A Delsarte–Yudin test of the axes through a regular simplex with 22 vertices as a ground state of (1 − r²)³ on ℝP²⁰

N = 22 undirected axes in ℝ²¹ act as classical particles. Two at an angle θ have the distance r = sin θ. The energy E sums (1 − r²)³ over all 231 pairs, and E₀ is its minimum. The candidate is the axes through the vectors in ℝ²² with 1 entry 21 and 21 entries −1, normalized, in the hyperplane of zero sum.

Bounds are rounded outwards (lower ones down, upper ones up).

Each has squared length 462. Moving j of the positive entries, in C(1, j) C(21, j) ways, lowers the dot product by 484j, so the inner product of the unit vectors is 1 − (22/21)j. For axes these inner products are squared.

With t = cos²θ, a pair has f(t) = t³. The zonal polynomials of ℝP²⁰ are P₁ = (21t − 1)/20, P₂ = (575t² − 138t + 3)/440, P₃ = (1305t³ − 675t² + 75t − 1)/704, … Decimals are calculated from unrounded values, and then rounded.
t | partners n | f | P₁ | P₂ | P₃
1/441 | 21 | 1/85766121 | −1/21 | 1189/194481 | −0.0011838
So E/N = ½ Σ n f = 1/8168202. The candidate's structure factors S_k = 1 + Σ n P_k are S₁ = 0, S₂ = 10450/9261, S₃ = 442508/453789, so it's a 1-design. Any configuration's S_k are sums of squares, and for h = Σ c_k P_k,
2E/N = 22c₀ − h(1) + Σ n (f − h) + Σ_(k≥1) c_k S_k.
A bound needs h ≤ f and c₁, c₂, … ≥ 0.

Equality needs h to touch f at the candidate's value of t, tangentially. That takes degree 1, which the design's strength covers. At t = 1/441, f = 1/85766121 and f′ = 1/64827, so the tangent is h = 61/85766121 + (20/1361367) P₁. The slack f − h = (1/441)(t − 1/441)²(2 + 441t) is nonnegative on [0, 1).

Hence E₀/N ≥ (22c₀ − h(1))/2 = (22 × 61/85766121 − 1321/85766121)/2. Both slack sums vanish exactly on the candidate, so it is a ground state, and 0.000000122425 ≤ E₀/N ≤ 0.000000122426. Newton's products have no negative coefficient on P₁, P₂, …, so the proof works for every f with nonnegative derivatives: the candidate is universally optimal in Cohn and Kumar's sense.